Bottom of the lowest band, from local energies, in a one-dimensional lattice with a centre of inversion

A particle in the infinite continuum has H = −∇² + V, where

V = 3 C₁ − 2 C₂ − 0.8 C₃ + 0.8 C₄
C₁ = cos x
C₂ = cos 2x
C₃ = cos 4x
C₄ = cos 6x

Here x is the position times the lattice's wave number b, and energies are in units of ħ²b²/2m. Bound the least energy E₀, which is measured from V's mean.

Bounds are rounded outwards (lower ones down, upper ones up). Percentages come from the printed numbers.

Term by term V ≥ −(3×1 + 2×1 + 0.8×1 + 0.8×1) = −6.6, and subdividing the cell proves V ≥ v = −5.05. To improve on E₀ ≥ −5.05, write H = (∇ + ∇S)†·(∇ + ∇S) + ε, with S real and periodic. Here ε = V + ∇²S − |∇S|² is the local energy of exp(−S). The first term is nonnegative and annihilates exp(−S), so min ε ≤ E₀ ≤ max ε (Barta).

Build S from C₁, C₂, C₃ and C₄. Each symmetrized wave C below has −∇²C = tC, so its coefficient in ∇Cᵢ·∇Cⱼ is that in CᵢCⱼ times (tᵢ + tⱼ − t)/2.

wave | t | size at most
C₁ | 1 | 1
C₂ | 4 | 1
C₃ | 16 | 1
C₄ | 36 | 1
C₅ = cos 3x | 9 | 1
C₆ = cos 5x | 25 | 1
C₇ = cos 7x | 49 | 1
C₈ = cos 8x | 64 | 1
C₉ = cos 10x | 100 | 1
C₁₀ = cos 12x | 144 | 1

C₁² = 1/2 + (1/2) C₂, so |∇C₁|² = 1/2 − (1/2) C₂
C₁C₂ = (1/2) C₁ + (1/2) C₅, so ∇C₁·∇C₂ = C₁ − C₅
C₁C₃ = (1/2) C₅ + (1/2) C₆, so ∇C₁·∇C₃ = 2 C₅ − 2 C₆
C₁C₄ = (1/2) C₆ + (1/2) C₇, so ∇C₁·∇C₄ = 3 C₆ − 3 C₇
C₂² = 1/2 + (1/2) C₃, so |∇C₂|² = 2 − 2 C₃
C₂C₃ = (1/2) C₂ + (1/2) C₄, so ∇C₂·∇C₃ = 4 C₂ − 4 C₄
C₂C₄ = (1/2) C₃ + (1/2) C₈, so ∇C₂·∇C₄ = 6 C₃ − 6 C₈
C₃² = 1/2 + (1/2) C₈, so |∇C₃|² = 8 − 8 C₈
C₃C₄ = (1/2) C₂ + (1/2) C₉, so ∇C₃·∇C₄ = 12 C₂ − 12 C₉
C₄² = 1/2 + (1/2) C₁₀, so |∇C₄|² = 18 − 18 C₁₀

For S = s₁C₁ + s₂C₂ + s₃C₃ + s₄C₄, ε has mean −0.5 s₁² − 2 s₂² − 8 s₃² − 18 s₄², and its terms include C₁ times 3 − s₁ − 2 s₁s₂, C₂ times −2 − 4 s₂ + 0.5 s₁² − 8 s₂s₃ − 24 s₃s₄, C₃ times −0.8 − 16 s₃ + 2 s₂² − 12 s₂s₄ and C₄ times 0.8 − 36 s₄ + 8 s₂s₃.

The coefficients 3, −0.5, −0.05 and 1/45 would make ∇²S cancel V. Tuned for a term-by-term estimate, S = 1.8 C₁ − 0.1 C₂ − 0.05 C₃ + 0.02 C₄ gives
ε = −1.6672 + 1.56 C₁ + 0.004 C₂ + 0.044 C₃ + 0.12 C₄ − 0.576 C₆ + 0.216 C₇ − 0.004 C₈ − 0.024 C₉ + 0.0072 C₁₀.
The waves add up to at most 2.556 in size, so E₀ ≥ −4.23.

Tuned for the true minimum, S = 1.4 C₁ − 0.29 C₂ + 0.02 C₃ + 0.01 C₄ gives
ε = −1.1532 + 2.412 C₁ + 0.1816 C₂ − 0.917 C₃ + 0.3936 C₄ − 0.924 C₅ + 0.028 C₆ + 0.084 C₇ − 0.0316 C₈ + 0.0048 C₉ + 0.0018 C₁₀.
At x = π, ε ≈ −3.12, and subdivision proves −3.13 ≤ ε ≤ 2.3 everywhere.

Since min ε is concave in S, it can be maximized numerically, and then proved by subdivision. The listed waves join S in order of their terms' sizes in the last ε above. The shortfall is measured from the upper end of −2.983370 ≤ E₀ ≤ −2.983369, which Ritz's method and a Schur complement give in 54 fully symmetric functions (the ground state is positive, so it has that symmetry).

waves in S | rounded coefficients of C₁, C₂, C₃, C₄ | E₀ ≥ | relative shortfall | time
C₁, C₂, C₃ and C₄ | 1.5, −0.29, 0.01, 0.01 | −3.0212 | 1.3% | 24 ms
+ C₅, C₇ | 2.3, 0.04, 0.01, 0.02 | −2.9909 | 0.25% | 23 ms
+ C₆, C₈, C₉, C₁₀ | 2.3, 0.05, −0.03, 0.01 | −2.98377 | 0.013% | 86 ms

Add one wave to C₁, C₂, C₃ and C₄ and optimize again. C₅ with a rounded coefficient of 0.11 gives E₀ ≥ −3.0097 (removing 30% of the shortfall), C₆ with −0.040 gives −2.9903 (82%), C₇ with 0.0038 gives −2.9934 (73%), C₈ with −0.00089 gives −3.0002 (56%), C₉ with −0.00015 gives −3.0124 (23%) and C₁₀ with −4.3×10⁻⁵ gives −3.0176 (9.5%).

Second-order perturbation theory gives −3²×(1/2)/1 − 2²×(1/2)/4 − 0.8²×(1/2)/16 − 0.8²×(1/2)/36 ≈ −5.029, which is provably too low, by about 69% of |E₀|.